An electron and a repulsive charge in a disc with a magnetic field and a Robin wall: local-energy bounds

In effective atomic units, H = ½(−i∇ + A)² + 1/r acts in the 2D continuum region r < 8, with ∂ψ/∂r = −½ψ at r = 8. The vector potential A_φ = 0.05r describes a uniform field B = 0.1. States go as e^(imφ). Bound E, the second level with m = 1, from both sides. Levels are counted within that sector.

Bounds, including intermediate ones, are rounded outwards (lower ones down, upper ones up). Gaps and shortfalls come from the printed numbers.

Here ½(m/r + A_φ)² = 0.5/r² + 0.05 + 0.00125r². Since 1/r + 0.05 + 0.00125r² ≥ 0.253, and the second level without it is at least 0.2783, E ≥ 0.5313.

Put r = 8x and write the radial function as r f(x). On 0 < x < 1,
  Hf = [−25x f″ − 75f′ + (400 + 160x + 256x³)f]/(3200x).
The boundary condition is f′(1) = −5f(1). Any such f with one simple node and a bounded local energy e = Hf/f is the second eigenfunction of H − e, with eigenvalue 0, so E lies between the extremes of e. The node is put at x = 5/7. For e to stay finite, f needs f′(0) = (16/3)f(0) (the cusp) and f″(5/7) = −(21/5)f′(5/7).

The simplest choice is f = 34125 + 182000x − 699150x² + 658056x³ − 181447x⁴ = (5 − 7x)(6825 + 45955x − 75493x² + 25921x³). Then e = (5452250 − 4799625x + 4590x² + 1988980x³ − 2415776x⁴ + 829472x⁵)/(2730000 + 18382000x − 30197200x² + 10368400x³), which is least near x = 0.66 and greatest at x = 0, so 0.53 ≤ E ≤ 2.00.

Degree 5 allows:
  f = (5 − 7x)(75 + 505x + 1027x² − 3069x³ + 1526x⁴) = 375 + 2000x + 1600x² − 22534x³ + 29113x⁴ − 10682x⁵,
  f′ = 2000 + 3200x − 67602x² + 116452x³ − 53410x⁴,
  f″ = 3200 − 135204x + 349356x² − 213640x³,
  3200x·Hf = 540000x + 9410250x² − 26129400x³ + 17898510x⁴ + 794880x⁵ − 7477824x⁶ + 7452928x⁷ − 2734592x⁸,
  e = (54000 + 1016625x − 1189665x² + 124320x³ + 253536x⁴ − 392832x⁵ + 195328x⁶)/(120000 + 808000x + 1643200x² − 4910400x³ + 2441600x⁴).
Expand both polynomials in x^j(1 − x)^(6 − j):
j | numerator | denominator | ratio
0 | 54000 | 120000 | 0.450
1 | 1340625 | 1528000 | 0.877
2 | 4703460 | 7483200 | 0.629
3 | 6611910 | 12142400 | 0.545
4 | 4464756 | 7449600 | 0.599
5 | 1135665 | 1484800 | 0.765
6 | 61312 | 102400 | 0.599
The denominators are positive, so f has no other zero and e is a weighted mean of the ratios. Rows 0 and 1, rounded outwards, prove 0.450 ≤ E ≤ 0.878. Subdivision sharpens that to 0.450 ≤ E ≤ 0.687, with e least at x = 0.

Degree 7 does better:
  f = (5 − 7x)(75 + 505x + 807x² − 595x³ − 4278x⁴ + 5182x⁵ − 1624x⁶) = 375 + 2000x + 500x² − 8624x³ − 17225x⁴ + 55856x⁵ − 44394x⁶ + 11368x⁷,
  f′ = 2000 + 1000x − 25872x² − 68900x³ + 279280x⁴ − 266364x⁵ + 79576x⁶,
  f″ = 1000 − 51744x − 206700x² + 1117120x³ − 1331820x⁴ + 477456x⁵,
  3200x·Hf = 760000x + 3754000x² + 7061400x³ − 56631840x⁴ + 72987200x⁵ − 28932984x⁶ − 6965440x⁷ + 16118016x⁸ − 11364864x⁹ + 2910208x¹⁰,
  e = (19000 + 120450x + 345165x² − 932565x³ + 519089x⁴ + 3400x⁵ − 169376x⁶ + 165824x⁷ − 51968x⁸)/(30000 + 202000x + 322800x² − 238000x³ − 1711200x⁴ + 2072800x⁵ − 649600x⁶).
Expand both polynomials in x^j(1 − x)^(8 − j):
j | numerator | denominator | ratio
0 | 19000 | 30000 | 0.6333
1 | 272450 | 442000 | 0.6164
2 | 1720315 | 2576800 | 0.6676
3 | 4731875 | 7620800 | 0.6209
4 | 6579489 | 11110800 | 0.5922
5 | 4937156 | 8054000 | 0.6130
6 | 1868633 | 2845600 | 0.6567
7 | 316943 | 475200 | 0.6670
8 | 19019 | 28800 | 0.6604
Rows 4 and 2, rounded outwards, prove 0.5921 ≤ E ≤ 0.6677. Subdivision sharpens that to 0.6167 ≤ E ≤ 0.6620, with e least near x = 0.50.

The next level in the sector is Δ ≈ 0.404 higher. Polynomials that share a numerical solution's node, near x = 0.7035, are fitted to flatten e about its energy. Checked exactly, they give:
degree | lower | upper | gap/Δ | seconds
6 | 0.55 | 0.73 | 0.45 | 0.01
8 | 0.627 | 0.639 | 0.030 | 0.02
10 | 0.63211 | 0.63269 | 0.0014 | 0.02
12 | 0.632361 | 0.632384 | 5.7e-5 | 0.04
15 | 0.632371876 | 0.632371909 | 8.2e-8 | 0.07

At E ≈ 0.6324 the eigenfunction's series begins 1 + 5.33x + 1.35x² − 25.1x³ − 20.5x⁴ + 45.6x⁵, and f/375 begins 1 + 5.33x + 1.33x² − 23.0x³ − 45.9x⁴ + 149x⁵. The printed f of degree 7 has ⟨r⟩ ≈ 4.695, against 4.764 for the eigenfunction (both uncertified). Its bounds are 0.11 Δ apart, while its mean energy is only 0.0011 Δ below E (from unrounded values). With the node held at 5/7, the fit of degree 15 gives only 0.615 ≤ E ≤ 0.665, a gap of 0.12 Δ. The comparison bound falls short of the best upper bound by 0.25 Δ (potential's minimum).

Local-energy bounds on the same level with ∂ψ/∂r = −σψ at r = 8:
σ | lower | upper
0 | 0.57225 | 0.57226
0.1 | 0.58565 | 0.58566
1 | 0.67088 | 0.67089
∞ (ψ = 0) | 0.76571 | 0.76572